An image state above a polarizable sheet in a pressing field

A sheet with screening length r₀ = 200 gives v = 0.25/z − 0.25∫₀^∞ e^(−t) dt/(z + 100t). In atomic units H = −½ d²/dz² + V on the continuum z > 0, with a hard wall at 0 and V = −v + 0.001z. Enclose E, the second level.

Bounds are rounded outwards (lower ones down, upper ones up), and coefficients so as to raise the parabola. Gaps and percentages come from the printed numbers.

Near 0, v ≈ 0.25/z − 0.0025 ln(56.15/z), and far out v ≈ 25/z² − 5000/z³. Since V ≥ −0.25/z, the Coulomb level with one node, n = 2, gives E ≥ −0.25²/(2·2²) = −1/128. V is concave in z², so it lies below the parabola −0.00413 + 0.00003844z² that touches at z = 20. Its frequency is ω = √0.00007688, so E ≤ −0.00413 + 3.5ω ≤ 0.02656.

Some values, each from the unrounded v:
z | z·v | V | parabola
0.5 | 0.244 | −0.488 | −0.00412
2 | 0.233 | −0.114 | −0.00398
4 | 0.222 | −0.0515 | −0.00351
8 | 0.206 | −0.0178 | −0.00167
10 | 0.200 | −0.00996 | −2.86e-4
20 | 0.175 | 0.0112 | 0.0112
40 | 0.145 | 0.0364 | 0.0574
80 | 0.112 | 0.0786 | 0.242

Temple's E ≥ ⟨H⟩ − variance/(ρ − ⟨H⟩) needs a floor ρ under all but two levels. Counting nodes in a staircase below V gives ρ = 0.0305.

Lehmann's and Ritz's bounds from z (1 + (α − 0.25)z)exp(−αz), with a geometric sequence of α chosen afresh in each row. The moments (uncertified) are Ritz's, and the variance is that of the mixture with the highest Temple bound. Gaps are relative to the last ⟨v⟩.
functions | first α | ratio | ⟨z⟩ | ⟨v⟩ | variance | lower | upper | gap/⟨v⟩ | seconds, given the α
2 | 0.2 | 1.3 | 17.1 | 0.0198 | 8.1e-6 | 0.01465 | 0.01519 | 0.026 | 0.01
3 | 0.15 | 1.2 | 16.2 | 0.0209 | 7.4e-6 | 0.01479 | 0.01498 | 0.0092 | 0.01
4 | 0.2 | 1.2 | 15.9 | 0.0207 | 7.1e-6 | 0.014859 | 0.014947 | 0.0043 | 0.02
6 | 0.2 | 1.2 | 15.9 | 0.0206 | 3.0e-8 | 0.0148958 | 0.0148973 | 7.3e-5 | 0.03
9 | 0.2 | 1.2 | 15.9 | 0.0206 | 1.2e-8 | 0.01489693 | 0.01489715 | 1.1e-5 | 0.03
13 | 0.09 | 1.2 | 15.9 | 0.0206 | 2.1e-10 | 0.014897071 | 0.014897085 | 6.8e-7 | 0.04

So 0.014897071 ≤ E ≤ 0.014897085. Half of the variance comes from z < 23 with two functions, and from z < 0.74 with 13. Relative to ⟨v⟩, the earlier lower bound falls short of the best upper one by 110% (Coulomb).

Varying r₀:
r₀ | parabola | lower | upper
70 | 0.0289 | 0.018164 | 0.018166
140 | 0.0273 | 0.015888 | 0.015889
200 | 0.02656 | 0.014897 | 0.014898
280 | 0.02593 | 0.014083 | 0.014084
560 | 0.02486 | 0.012765 | 0.012766